CH₃ torsion in methyl glycolate: the A–E splitting

The CH₃ group of methyl glycolate (SMILES COC(=O)CO), with the dihedrals O(terminal)–C–C–O near 0°, C–C–O–H near 0° and O–C–O–C near 0°, turns about its C–O bond. In cm⁻¹, on 2π-periodic functions,

H = −5.48 d²/dφ² + V, V = 395(1 − cos 3φ)/2 + 16(1 − cos 6φ)/2.

V was fitted to MP2/def2-TZVP energies along a relaxed scan, and F = 5.48 comes from the reduced moment of inertia; the rounded numbers define H.

H mixes the waves exp(imφ) only within a class of m modulo 3. Let E_A and E_E be the lowest levels for m ≡ 0 and m ≡ 1, and bound δ = E_E − E_A. All claims are about this model, not about experiment.

Bounds, including derived ones, are rounded outwards (lower ones down, upper ones up). Widths, ratios and the difference of two Ritz values come from the printed numbers.

With c = cos 3φ, V = 213.5 − 197.5c − 16c² ≥ 0. The positive function exp(bc) has local energy Hψ/ψ = V + 49.32(bc − b²(1 − c²)). At b = 1.38 that is 119.575 − 129.4384c + 77.92501c², least at c = 0.831, so by Barta's inequality both levels are at least 65.82.

In plane waves the diagonal is 5.48m² + 205.5, and m is coupled to m ± 3 by −98.75 and to m ± 6 by −4. For E_E keep the 5 waves m = −5, −2, 1, 4, 7, whose diagonal entries are 342.5, 227.42, 210.98, 293.18, 474.02. The lowest eigenvector of this block is about (0.225, 0.587, 0.683, 0.359, 0.095), and gives E_E ≤ 72.36.

Since V ≥ 0 and E_E ≤ 72.4, on the omitted waves H − E_E is at least the diagonal matrix 5.48m² − 72.4, which is 278.32 at m = −8, 475.6 at m = 10, 590.68 at m = −11 and 853.72 at m = 13, and larger beyond. Eliminating them (a Schur complement) therefore takes at most Σₘ H_am H_mb/(5.48m² − 72.4) from the block, as a matrix in a and b. The corners lose 98.75²/278.32 + 4²/590.68 = 35.064 at m = −5 and 98.75²/475.6 + 4²/853.72 = 20.522 at m = 7; the off-diagonal entries beside them lose 1.42 and 0.831, and the diagonal loses 0.0575 at m = −2 and 0.0336 at m = 4. With 69.60 subtracted from its diagonal, the lowered block has the positive pivots 237.8, 115.6, 54.03, 30.01, 1.0. So E_E ≥ 69.60.

Keeping more waves of least |m| in each class gives:

waves | E_A | E_E | δ | width/final δ | time
1 | ≤ 205.5 | ≤ 211.0 | no bound | – | 1 ms
3 | [37, 87] | [−36, 90] | [−123, 53] | 16000 | 6 ms
5 | [70.18, 71.82] | [69.60, 72.36] | [−2.3, 2.2] | 420 | 20 ms
7 | [70.758, 70.797] | [70.758, 70.835] | [−0.04, 0.08] | 11 | 30 ms
9 | [70.76669, 70.76717] | [70.7773, 70.7786] | [0.0101, 0.0120] | 0.18 | 40 ms
11 | [70.7667623, 70.7667659] | [70.7775756, 70.7775853] | [0.010809, 0.010823] | 0.0013 | 60 ms
13 | [70.76676274, 70.76676277] | [70.77757671, 70.77757677] | [0.01081394, 0.01081403] | 8.3×10⁻⁶ | 90 ms

With 1 wave the omitted floor, 49.32 at |m| = 3, is not above the rounded upper bound 205.5, so E_A has no Schur bound. Barta's bound misses E_A by 4.9, or 450 times δ, and the Schur bound overtakes it with 5 waves. The two levels' brackets separate with 9 waves. The difference of two Ritz values is no bound: with 7 waves it is 0.038. For methyl glycolate the splitting is 324.19 to 324.20 MHz, 0.00197 of the free rotor's value 5.48 cm⁻¹.

Changing one thing at a time:

change | waves | E_A | δ | lower end/0.01081394
CD₃ (F = 2.89) | 17 | [52.295, 52.296] | [0.0001194, 0.0001195] | 0.0110
CT₃ (F = 2.03) | 19 | [44.150, 44.151] | [5.046×10⁻⁶, 5.047×10⁻⁶] | 0.000467
cos 6φ term dropped | 13 | [66.538, 66.539] | [0.0125170, 0.0125171] | 1.16
coefficient 395 lowered to 340 | 13 | [65.928, 65.929] | [0.02168, 0.02169] | 2.00
coefficient 395 raised to 450 | 13 | [75.291, 75.292] | [0.005608, 0.005609] | 0.519

Without the term in cos 6φ H is Mathieu's operator with q = 395/49.32 ≈ 8.00892. The deep-well formula 295.92·√(2/π)·q^(3/4)·exp(−4√q) gives 0.01363, which is 1.09 times the certified 0.0125170.

Gaps and ratios use the printed bounds unless stated. Intermediate decimals and uncertified values are each rounded from full precision. The final splitting is the row with 13 waves.